Exact dimer ground states of a spin-(1, 1, ½, ½) chain with two dimers per cell

Each cell n ∈ ℤ has spins aₙ, bₙ, cₙ and dₙ of lengths 1, 1, ½ and ½ (ħ = 1), in that order. With Tₙ = aₙ + bₙ and Uₙ = cₙ + dₙ,

H = D + λV, D = Σₙ [0.5 Tₙ² + 0.5 Uₙ²], V = Σₙ [aₙ·Uₙ + 2 aₙ₊₁·Uₙ].

Singlets on these dimers have energy 0. Bracket the range −λ₋ ≤ λ ≤ λ₊ in which no state is lower.

Bounds are rounded outwards (lower ones down, upper ones up), but values after ≈ are rounded to the nearest. Percentages come from the printed bounds.

If C is a spin, or a sum of spins, outside a dimer of total spin T, and has length at most ℓ, then −r T²/2 ≤ C·T ≤ ℓ T²/2, with r = 1 for ℓ = ½ and ℓ + 1 otherwise, the triplet being the worst case. H ≥ 0 as long as each dimer's term in D pays for its terms in λV.

For λ > 0, the terms of V, grouped by dimer, obey (aₙ + aₙ₊₁)·Uₙ + aₙ₊₁·Uₙ ≥ −(3 + 2) Uₙ²/2, so λ₊ ≥ 1/5. H is also the sum of the translates of

0.5 T₂² + 0.375 U₁² + 0.125 U₂² + λ[a₂·U₂ + 2 a₂·U₁],

which on c₁…d₂ first turns negative at |λ| = 0.7103 for total spin 0, 0.4144 for 1, 0.3960 for 2 and 1.8899 for 3 (and no sooner for any other), so λ₊ ≥ 0.396.

Any state with ⟨λV⟩ < 0 wins once |λ| > ⟨D⟩/|⟨V⟩|. Trial states that gained little or nothing are left out. As a product state that repeats every two cells, couple b₁ + c₁ (spin 3/2) with a₁ to total spin ½, pointing up, so that ⟨a₁·b₁⟩ = −5/3, ⟨a₁·c₁⟩ = −5/6, ⟨bᶻ₁⟩ = 5/9, ⟨cᶻ₁⟩ = 5/18 and ⟨aᶻ₁⟩ = −1/3; couple d₁ + b₂ (spin 3/2) with a₂ to total spin ½, pointing up, so that ⟨d₁·a₂⟩ = −5/6, ⟨a₂·b₂⟩ = −5/3, ⟨dᶻ₁⟩ = 5/18, ⟨bᶻ₂⟩ = 5/9 and ⟨aᶻ₂⟩ = −1/3; couple c₂ with d₂ to a singlet, so that ⟨c₂·d₂⟩ = −3/4. Per cell this has ⟨D⟩ = 121/162 and ⟨V⟩ = −25/18, so λ₊ ≤ 121/225 ≈ 0.5378. The best state of a finite run, with singlets elsewhere, gives λ₊ ≤ 1/2 on c₁…b₂ (total spin 1) and 0.4327 on a₁…b₂ (1). Matrix-product states of bond dimension χ give λ₊ ≤ 1.5215/3.7043 ≤ 0.4108 (χ = 4) and 1.4506/3.5595 ≤ 0.4076 (χ = 8). Sharing each term among its copies in a cluster, equally or optimally, gives these lower bounds on λ₊:

best cluster tried of each length | equal shares | optimized | short of 0.4076 by | time
a₁…a₂ | 0.236 | 0.236 | 42% | 0.03 s
c₁…d₂ | 0.322 | 0.396 | 2.8% | 0.03 s
b₁…d₂ | 0.322 | 0.396 | 2.8% | 0.04 s
c₁…b₃ | 0.335 | 0.3989 | 2.1% | 0.1 s
c₁…c₃ | 0.335 | 0.3989 | 2.1% | 0.4 s
c₁…d₃ | 0.336 | 0.4025 | 1.3% | 3 s

So 0.4025 ≤ λ₊ ≤ 0.4076. The lower bound comes from the row c₁…d₃, and the upper from the state with χ = 8, by separate certificates that are not printed.

For λ < 0, the terms of −V, grouped by dimer, obey −(aₙ + aₙ₊₁)·Uₙ − aₙ₊₁·Uₙ ≥ −(2 + 1) Uₙ²/2, so λ₋ ≥ 1/3. H is also the sum of the translates of

0.5 T₂² + 0.375 U₁² + 0.125 U₂² + λ[a₂·U₂ + 2 a₂·U₁],

which on c₁…d₂ first turns negative at |λ| = 0.5277 for total spin 1, 0.4899 for 2, 0.8213 for 3 and 1.3333 for 4 (and no sooner for any other), so λ₋ ≥ 0.489.

As a product state that repeats every cell, couple d₁ + a₂ (spin 3/2) with b₂ to total spin ½, pointing up, so that ⟨d₁·b₂⟩ = −5/6, ⟨a₂·b₂⟩ = −5/3, ⟨dᶻ₁⟩ = 5/18, ⟨aᶻ₂⟩ = 5/9 and ⟨bᶻ₂⟩ = −1/3; point c₁ up. Per cell this has ⟨D⟩ = 11/9 and ⟨V⟩ = 161/81, so λ₋ ≤ 99/161 ≈ 0.6149. Finite runs give λ₋ ≤ 0.5596 on a₁…b₂ (total spin 1). Matrix-product states give λ₋ ≤ 1.3845/2.7490 ≤ 0.5037 (χ = 4) and 1.3330/2.6659 ≤ 0.5001 (χ = 8). Clusters give these lower bounds on λ₋:

best cluster tried of each length | equal shares | optimized | short of 0.5001 by | time
a₁…a₂ | 0.422 | 0.422 | 16% | 0.02 s
c₁…d₂ | 0.417 | 0.489 | 2.2% | 0.03 s
b₁…d₂ | 0.417 | 0.489 | 2.2% | 0.04 s
c₁…b₃ | 0.426 | 0.4927 | 1.5% | 0.1 s
c₁…c₃ | 0.426 | 0.4927 | 1.5% | 0.5 s
c₁…d₃ | 0.422 | 0.4957 | 0.88% | 3 s

So 0.4957 ≤ λ₋ ≤ 0.5001. The lower bound comes from the row c₁…d₃, and the upper from the state with χ = 8, by separate certificates that are not printed.